CH₃ torsion in 2-chloropropene: the A–E splitting

The CH₃ group of 2-chloropropene (SMILES C=C(C)Cl) turns about its C–C bond. In cm⁻¹, on 2π-periodic functions,

H = −5.45 d²/dφ² + V, V = 938(1 − cos 3φ)/2 − 8(1 − cos 6φ)/2.

V was fitted to MP2/def2-TZVP energies along a relaxed scan, and F = 5.45 comes from the reduced moment of inertia; the rounded numbers define H.

H mixes the waves exp(imφ) only within a class of m modulo 3. Let E_A and E_E be the lowest levels for m ≡ 0 and m ≡ 1, and bound δ = E_E − E_A. All claims are about this model, not about experiment.

Bounds, including derived ones, are rounded outwards (lower ones down, upper ones up). Widths, ratios and the difference of two Ritz values come from the printed numbers.

With c = cos 3φ, V = 461 − 469c + 8c² ≥ 0. The positive function exp(bc) has local energy Hψ/ψ = V + 49.05(bc − b²(1 − c²)). At b = 2.02 that is 260.8564 − 369.919c + 208.1436c², least at c = 0.889, so by Barta's inequality both levels are at least 96.49.

In plane waves the diagonal is 5.45m² + 465, and m is coupled to m ± 3 by −234.5 and to m ± 6 by 2. For E_E keep the 5 waves m = −5, −2, 1, 4, 7, whose diagonal entries are 601.25, 486.8, 470.45, 552.2, 732.05. The lowest eigenvector of this block is about (0.267, 0.564, 0.640, 0.421, 0.157), and gives E_E ≤ 111.0.

Since V ≥ 0 and E_E ≤ 111, on the omitted waves H − E_E is at least the diagonal matrix 5.45m² − 111, which is 237.8 at m = −8, 434 at m = 10, 548.45 at m = −11 and 810.05 at m = 13, and larger beyond. Eliminating them (a Schur complement) therefore takes at most Σₘ H_am H_mb/(5.45m² − 111) from the block, as a matrix in a and b. The corners lose 234.5²/237.8 + 2²/548.45 = 231.25 at m = −5 and 234.5²/434 + 2²/810.05 = 126.71 at m = 7; the off-diagonal entries beside them lose −1.97 and −1.08, and the diagonal loses 0.0168 at m = −2 and 0.00922 at m = 4. With 79.6 subtracted from its diagonal, the lowered block has the positive pivots 290.4, 221.0, 145.4, 101.1, 1.5. So E_E ≥ 79.6.

Keeping more waves of least |m| in each class gives (fewer than 3 do not bound δ, and are left out):

waves | E_A | E_E | δ | width/final δ | time
3 | [−992, 158] | ≤ 162.0 | no bound | – | 5 ms
5 | [90.7, 109.4] | [79.6, 111.0] | [−30, 21] | 930000 | 20 ms
7 | [102.22, 102.99] | [101.9, 103.3] | [−1.1, 1.1] | 40000 | 40 ms
9 | [102.538, 102.557] | [102.532, 102.569] | [−0.025, 0.031] | 1000 | 40 ms
11 | [102.54369, 102.54395] | [102.54366, 102.54426] | [−0.00029, 0.00057] | 16 | 60 ms
13 | [102.5437470, 102.5437490] | [102.5438012, 102.5438067] | [5.22×10⁻⁵, 5.97×10⁻⁵] | 0.14 | 90 ms
15 | [102.5437473566, 102.5437473651] | [102.543802234, 102.543802263] | [5.4868×10⁻⁵, 5.4907×10⁻⁵] | 0.00071 | 100 ms
17 | [102.54374735775, 102.54374735778] | [102.54380223823, 102.54380223832] | [5.488045×10⁻⁵, 5.488057×10⁻⁵] | 2.2×10⁻⁶ | 200 ms

With 3 waves the omitted floor, 136.25 at |m| = 5, is not above the rounded upper bound 162, so E_E has no Schur bound. Barta's bound misses E_A by 6.1, or 110000 times δ, and the Schur bound overtakes it with 7 waves. The two levels' brackets separate with 13 waves. The difference of two Ritz values is no bound: with 11 waves it is 0.00031. For 2-chloropropene the splitting is 1.6452 to 1.6453 MHz, 1.01×10⁻⁵ of the free rotor's value 5.45 cm⁻¹.

Changing one thing at a time:

change | waves | E_A | δ | lower end/5.488045×10⁻⁵
CD₃ (F = 2.83) | 21 | [74.487, 74.488] | [5.566×10⁻⁸, 5.568×10⁻⁸] | 0.00101
CT₃ (F = 1.96) | 25 | [62.199, 62.200] | [3.934×10⁻¹⁰, 3.936×10⁻¹⁰] | 7.17×10⁻⁶
cos 6φ term dropped | 17 | [104.08, 104.09] | [5.15366×10⁻⁵, 5.15369×10⁻⁵] | 0.939
coefficient 938 lowered to 800 | 15 | [94.227, 94.228] | [0.0001852, 0.0001853] | 3.37
coefficient 938 raised to 1100 | 17 | [111.54, 111.55] | [1.452×10⁻⁵, 1.453×10⁻⁵] | 0.265

Without the term in cos 6φ H is Mathieu's operator with q = 938/49.05 ≈ 19.1233. The deep-well formula 294.3·√(2/π)·q^(3/4)·exp(−4√q) gives 5.435×10⁻⁵, which is 1.05 times the certified 5.15366×10⁻⁵.

Gaps and ratios use the printed bounds unless stated. Intermediate decimals and uncertified values are each rounded from full precision. The final splitting is the row with 17 waves.